Lower bounds from smaller clusters, for charges (−1, +5, −1, −1, −2) of masses (5, 1, 1, 1, 1)

Five point charges move in continuous three-dimensional space, with H = Σ pᵢ²/2mᵢ + Σᵢ<ⱼ qᵢqⱼ/rᵢⱼ and ħ = 1. Particles 1 to 5 have charges −1, +5, −1, −1, −2 and masses 5, 1, 1, 1, 1. E is the bottom of the spectrum, at zero total momentum, with identical particles symmetric in space. Labels such as 12 name groups of particles. Bound E by splitting H.

Bounds are rounded outwards (lower ones down, upper ones up). Gaps, and percentages of them, come from the printed numbers.

If H is split into pieces, E is at least the sum of their ground energies. An attraction −g/r with kinetic energy νk²/2, where the momentum k is conjugate to the separation, has the ground energy −g²/(2ν). An isolated pair has ν = 1/mᵢ + 1/mⱼ:
attracting pairs | g | ν | energy alone
12 | 5 | 1.2 | −10.42
23, 24 | 5 | 2 | −6.25
25 | 10 | 2 | −25

Drop the repulsions (13, 14, 15, 34, 35, 45) and divide each particle's kinetic energy equally among its attractions. Rounded down, the pairs get ν₁₂ = 0.45; ν₂₃ = ν₂₄ = ν₂₅ = 1.25, so E ≥ −½[25/0.45 + 2 × 25/1.25 + 100/1.25] ≥ −87.78. Better, particle 2 gives 0.53 to 12 and 0.47 to 25. Then ν₁₂ = 0.73; ν₂₃ = ν₂₄ = 1; ν₂₅ = 1.47, and E ≥ −½[25/0.73 + 2 × 25/1 + 100/1.47] ≥ −76.14.

At zero total momentum p₁ can be eliminated, and any combination Σcₙpₙ with cⱼ − cᵢ = 1 (and c₁ = 0) is conjugate to the separation of i and j. A semidefinite program picks
k₁₂ = p₂ + 0.477p₃ + 0.477p₄ + 0.645p₅, ν₁₂ = 0.891
k₂₃ = −0.185p₂ + 0.815p₃ − 0.001p₄ − 0.06p₅, ν₂₃ = 1.5
k₂₄ = −0.185p₂ − 0.001p₃ + 0.815p₄ − 0.06p₅, ν₂₄ = 1.5
k₂₅ = −0.334p₂ − 0.001p₃ − 0.001p₄ + 0.666p₅, ν₂₅ = 1.839
To three decimals, Σνk² is 1.199p₂² + 1.199p₃² + 1.199p₄² + 1.197p₅² + 0.399p₂·p₃ + 0.399p₂·p₄ + 0.398p₂·p₅ + 0.401p₃·p₄ + 0.399p₃·p₅ + 0.399p₄·p₅, and twice the kinetic energy is 1.2p₂² + 1.2p₃² + 1.2p₄² + 1.2p₅² + 0.4p₂·p₃ + 0.4p₂·p₄ + 0.4p₂·p₅ + 0.4p₃·p₄ + 0.4p₃·p₅ + 0.4p₄·p₅. Unrounded, the latter minus the former is positive semidefinite. So E ≥ −½[25/0.891 + 2 × 25/1.5 + 100/1.839] ≥ −57.89.

A triple can also keep part of a repulsion. Each takes a positive part of the kinetic form, which fixes its three ν (rounded here, with their shares of the isolated values; the rest of each is spent in triples that lack that pair). Its energy is at least inf (hφ)/φ for its Hamiltonian h and any φ > 0 (Barta). Here log φ is a polynomial of 255 terms in compactified distances, and Bernstein expansions verify the infimum. With optimized shares:
123 (and likewise 124): potential −1.05/r₁₂ − 1.35/r₂₃ + 1/r₁₃, with ν₁₂ = 0.2390 (20%), ν₂₃ = 0.4795 (24%), ν₁₃ = 0.1870 (16%). Its pair 12 alone would have −2.306, and the triple is above −2.651.
125: potential −2.9/r₁₂ − 5.5/r₂₅ + 2/r₁₅, with ν₁₂ = 0.6240 (52%), ν₂₅ = 1.0900 (55%), ν₁₅ = 0.4547 (38%). Its pair 25 alone would have −13.88, and the triple is above −16.225.
234: potential −1.1/r₂₃ − 1.1/r₂₄ + 1/r₃₄, with ν₂₃ = 0.4528 (23%), ν₂₄ = 0.4528 (23%), ν₃₄ = 0.3886 (19%). Its pair 23 alone would have −1.336, and the triple is above −1.493.
235 (and likewise 245): potential −2.55/r₂₃ − 2.25/r₂₅ + 2/r₃₅, with ν₂₃ = 0.7498 (37%), ν₂₅ = 0.4439 (22%), ν₃₅ = 0.4956 (25%). Its pair 25 alone would have −5.702, and the triple is above −6.250.
So E ≥ −2 × 2.651 − 16.225 − 1.493 − 2 × 6.250 ≥ −35.52.

From above, 300 correlated Gaussians give E ≤ −34.45, in ball arithmetic. Relative to that energy:
pieces | E ≥ | gap | seconds
pairs, equal shares | −87.78 | 155% | –
pairs, tuned shares | −76.14 | 121% | –
pairs, mixed momenta | −57.89 | 68% | 0.03
triples | −35.52 | 3.1% | 92
Thus −35.52 ≤ E ≤ −34.45, from the row for triples. Triples close 95% of the gap that pairs leave.

The rest is uncertified. The triples' own trial energies add up to −35.31, so up to about 20% of their gap comes from bounding them, and the rest from the splitting. With the repulsions dropped, the best triples would give about −57.0. In the Gaussian state the repulsion is 2.84 (13, 14), 6.10 (15), 0.906 (34) and 5.56 (35, 45), or 66% of the pairs' gap of 23.44. Each triple's mean in that state exceeds its bound. The last column is the loss, relative to |E|, of the best splitting without that triple and its copies.
triple | mean | excess, over all copies | loss without it
123 (×2) | −2.519 | 0.264 | 10%
125 | −16.003 | 0.222 | 21%
234 | −1.377 | 0.116 | 2.9%
235 (×2) | −6.016 | 0.468 | 21%

The relaxations' optimal ⟨1/r⟩, beside the Gaussian state's:
pairs | coupling | pairs' optimum | triples' optimum | Gaussians
12 | −5 | 5.61 | 4.1 | 4.10
13, 14 | +1 | dropped | 1.4 | 1.42
15 | +2 | dropped | 2.9 | 3.05
23, 24 | −5 | 3.33 | 1.7 | 1.55
25 | −10 | 5.44 | 4.8 | 4.83
34 | +1 | dropped | 0.86 | 0.906
35, 45 | +2 | dropped | 1.4 | 1.39